Exactly solvable pieces for the spin-1/2 Heisenberg model on the anisotropic honeycomb lattice, J = (1, 1/2)

Spins 1/2 sit on the infinite anisotropic honeycomb lattice. Its 2D cell has two sites (A1, A2), and A2(−1,0) is A2 shifted by (−1,0) cells. Each cell's three bonds form two symmetry classes:
class 1, J₁ = 1: A1–A2, A1–A2(−1,0) (making chains)
class 2, J₂ = 1/2: A1–A2(0,−1) (making dimers)
H = Σ J Sᵢ·Sⱼ counts each bond once, with ħ = 1. Bound the ground-state energy per site, e.

Decimal bounds are rounded outwards (lower ones down, upper ones up). Gaps and percentages come from the printed numbers.

Let cₖ be the mean of ⟨S·S⟩ over class k. The classes have 1 and 1/2 bonds per site, so e = c₁ + (1/4)c₂. An operator inequality on a small piece, averaged over its symmetry copies, constrains c₁ and c₂ in any state. Minimizing e under such constraints gives a lower bound. A piece's sites are numbered as listed, and a sum of spins shares its letter with its quantum number.

Single bonds allow −3/4 ≤ c₁, c₂ ≤ 1/4, so e ≥ −15/16, with the optimum c = (−3/4, −3/4).

Stars.
(a) On the two-arm star {A1, A2, A2(−1,0)}, K = S₂+S₃ and T = S₁+K give S₁·K = (1/2)T(T+1) − (1/2)K(K+1) − 3/8, with minimum −1 at (K, T) = (1, 1/2) (next 0 at (0, 1/2), then 1/2 at (1, 3/2)). Its two bonds of class 1 give 2c₁ ≥ −1, which the last optimum's −3/2 violates.
(b) On the three-arm star {A1, A2, A2(−1,0), A2(0,−1)}, K = S₂+S₃+S₄ and T = S₁+K give S₁·K = (1/2)T(T+1) − (1/2)K(K+1) − 3/8, with minimum −5/4 at (K, T) = (3/2, 1) (next −3/4 at (1/2, 0), then 1/4 at (1/2, 1)). Its bonds 1–2, 1–3 (class 1) and 1–4 (class 2) give 2c₁ + c₂ ≥ −5/4, which the last optimum's −9/4 violates.
By (a) and (b), e = (1/4)(2c₁) + (1/4)(2c₁ + c₂) ≥ −1/4 − 5/16 = −9/16, now at c = (−1/2, −1/4).

Trial states give upper bounds.
Put A2 down and A1 up in every cell. Then 2 of 2 and 1 of 1 bonds are antiparallel, so c = (−1/4, −1/4) and e ≤ −5/16 = −0.3125.
On each antiparallel bond of class 1, with i up and j down, now apply exp(−2iθ SˣᵢSʸⱼ), and write s = sin θ, u = cos θ. These gates commute, and a partner of spin S shortens a site's mean spin by u^(2S). Summing 2S over a site's partners gives m = 2. With g = uᵐ⁻¹, a gated bond's ⟨S·S⟩ is multiplied by gᵢgⱼ + s(gᵢ + gⱼ), and any other's by u^(2S) for each partner that its ends don't share:
  c₁ = −(1/4)u² − (1/2)su
  c₂ = −(1/4)u⁴
At s = 0.46, c ≈ (−0.4013, −0.1554) and e ≤ −0.4401.
Or isolate the bond {A1, A2}, repeated in every cell. Rotation-averaged ground states make all other bonds vanish. So e ≤ (−3/4)/2 = −3/8 = −0.375.

Each row keeps the pieces above it, except in the last column. Gaps run from the exact fractions above to the −0.4401 of the gated state, relative to its magnitude.
pieces added | inequalities kept for these pieces (the strongest for each left side) | e ≥ | gap | e ≥ from these and single bonds
single bonds | 4 | −0.9375 | 113% | −0.9375
stars | 3 | −0.5625 | 28% | −0.5625
Of the inequalities kept in all rows together, one isn't printed above, as no bound in the table needs it.

So −0.5625 ≤ e ≤ −0.4401. The gated state leaves slack 0.1974 in (a) and 0.2920 in (b). Multiplied by 1/4 and 1/4, that is 40% and 60% of the gap of 0.1224. With e ≤ −0.4401, the inequalities above force −0.500 ≤ c₁ ≤ −0.255; −0.740 ≤ c₂ ≤ 0.240. Separable pairs have c₁ ≥ −1/4, so there are entangled bonds in class 1.

Varying J₂ alone needs no new inequality. The bound is then a broken line:
J₂ | optimal c | e ≥
0 to 1 | (−1/2, −1/4) | −1/2 − (1/8)J₂
1 to 2 | (−1/4, −3/4) | −1/4 − (3/8)J₂